Bounds on the addition energy of a 12-site piece of the triangular lattice in the Hubbard model

The sites, with one orbital each, lie on a triangular grid:

   1
 2   3   4   5   6
   7       8       9
            10  11  12

The 16 nearest-neighbour bonds are 1–2–3–4–5–6, 10–11–12, 1–3, 2–7, 3–7, 4–8, 5–8, 6–9, 8–10, 9–11 and 9–12. The Hamiltonian is H = −t Σ hᵢⱼ + U Σ nᵢ↑nᵢ↓, where hᵢⱼ = Σσ (c†ᵢσ cⱼσ + h.c.) hops along a bond. Here t = −1 and U = 4, so energies are in units of |t|.

E(N) is the lowest energy of this finite lattice model with N electrons and any spin. We bound Δ = E(11) + E(9) − 2E(10).

Bounds are rounded outwards (lower ones down, upper ones up). Differences and percentages come from the printed numbers.

The one-electron levels are −2, −1.9561, −1.4770, −1.2857, −1, −0.6507, 0, 0.1215, 1, 1.9537, 2.4611 and 2.8332, so 10 free electrons close a shell below a gap of 0.3493. Site by site, the frontier orbitals are (0, 0, 0, 0, 0.50, 0, 0, −0.50, −0.50, 0, 0.50, 0) at −1 and (0.10, 0.37, −0.43, −0.28, 0.31, −0.23, 0.10, 0.31, −0.16, −0.23, −0.16, 0.49) at −0.6507.

energy | N = 9 | N = 10 | N = 11 | second difference
free electrons | −14.4376 | −15.4376 | −16.0883 | 0.3493
least interaction energy | 0 | 0 | 0 | 0
best determinant found (upper bounds) | −9.145 | −8.312 | −7.334 | 0.145
Lanczos vector (upper bounds) | −10.299 | −9.656 | −8.668 | 0.345

The Lanczos vectors have spins 1/2, 1 and 1/2. To prove Δ > 0, lower bounds on E(9) and E(11) must add up to more than 2×(−9.656) = −19.312. For each N we minimize ⟨H⟩ over moments for which ⟨A†B⟩ is a positive semidefinite matrix and ⟨A†(Σnᵢ − N)⟩ = 0, averaging over the four permutations of the sites that preserve H, and verify the dual solution in interval arithmetic. For N = 9 and 11 every multiplet has a member with total Sᶻ = ½, so that is fixed too. Rung 0 draws A and B from 1, cᵢσ, nᵢ, nᵢ↑nᵢ↓, cᵢ↑cᵢ↓ and the spins Sᵢ, and each later rung adds a family, all together with adjoints, spin-rotated images and i ↔ j.

rung | added | most moments | seconds | E(9) ≥ | E(10) ≥ | E(11) ≥ | Δ ≥ | Δ ≤
0 | – | 467 | 0.2 | −14.438 | −15.356 | −15.865 | −10.991 | 11.745
1 | nᵢ↓cᵢ↑ on the 12 sites | 669 | 0.4 | −11.700 | −11.456 | −10.689 | −3.077 | 3.945
2 | Sᶻᵢcⱼ↑ + S⁻ᵢcⱼ↓ on the 16 bonds | 1646 | 3.9 | −10.792 | −10.405 | −9.594 | −1.074 | 1.843
3 | Sᶻᵢcₖ↑ + S⁻ᵢcₖ↓ on the 16 pairs i, k two bonds apart | 3399 | 29 | −10.665 | −10.249 | −9.381 | −0.734 | 1.531

No rung decides the sign of Δ, which the trial states put at 0.345. The last brackets on the three energies are 0.366, 0.593 and 0.713 wide, which makes that on Δ 2.265 wide, or 657% of the trial states' |Δ|.

Rung 2 gives these bounds when it is told less about the sector.

rung 2 with | E(9) ≥ | E(10) ≥ | E(11) ≥ | Δ ≥ | Δ ≤
no condition on Sᶻ | −10.823 | −10.405 | −9.625 | −1.136 | 1.843
only ⟨Σnᵢ⟩ = N | −10.823 | −10.405 | −9.625 | −1.136 | 1.843

These are some of the last rung's uncertified moments, with the symmetry-averaged trial states' in brackets.

moment | N = 9 | N = 10 | N = 11
⟨n₁⟩ | 0.675 (0.692) | 0.777 (0.735) | 0.903 (0.747)
⟨n₂⟩ | 0.781 (0.778) | 0.841 (0.851) | 0.933 (0.873)
⟨n₃⟩ | 0.798 (0.795) | 0.853 (0.877) | 0.916 (0.908)
⟨n₄⟩ | 0.760 (0.759) | 0.826 (0.861) | 0.890 (0.868)
⟨n₅⟩ | 0.768 (0.754) | 0.856 (0.864) | 0.929 (1.006)
⟨n₆⟩ | 0.736 (0.749) | 0.820 (0.843) | 0.892 (0.935)
⟨n₉⟩ | 0.778 (0.787) | 0.861 (0.846) | 0.939 (1.016)
Σ⟨nᵢ↑nᵢ↓⟩ | 0.475 (0.557) | 0.655 (0.787) | 0.881 (1.115)

Around other electron numbers, rung 2 gives:

N | E(N) ≥ | E(N) ≤ | Δ ≥ | trial Δ | Δ ≤
6 | −9.633 | −9.293 | – | – | –
7 | −10.387 | −9.915 | −0.617 | 0.320 | 1.264
8 | −10.814 | −10.217 | −0.745 | 0.220 | 1.414
9 | −10.792 | −10.299 | −0.621 | 0.725 | 1.711
10 | −10.405 | −9.656 | −1.074 | 0.345 | 1.843
11 | −9.594 | −8.668 | −1.404 | 0.129 | 1.981
12 | −8.335 | −7.551 | −0.713 | 0.874 | 2.442
13 | −6.221 | −5.560 | −0.832 | 0.503 | 1.825
14 | −3.617 | −3.066 | – | – | –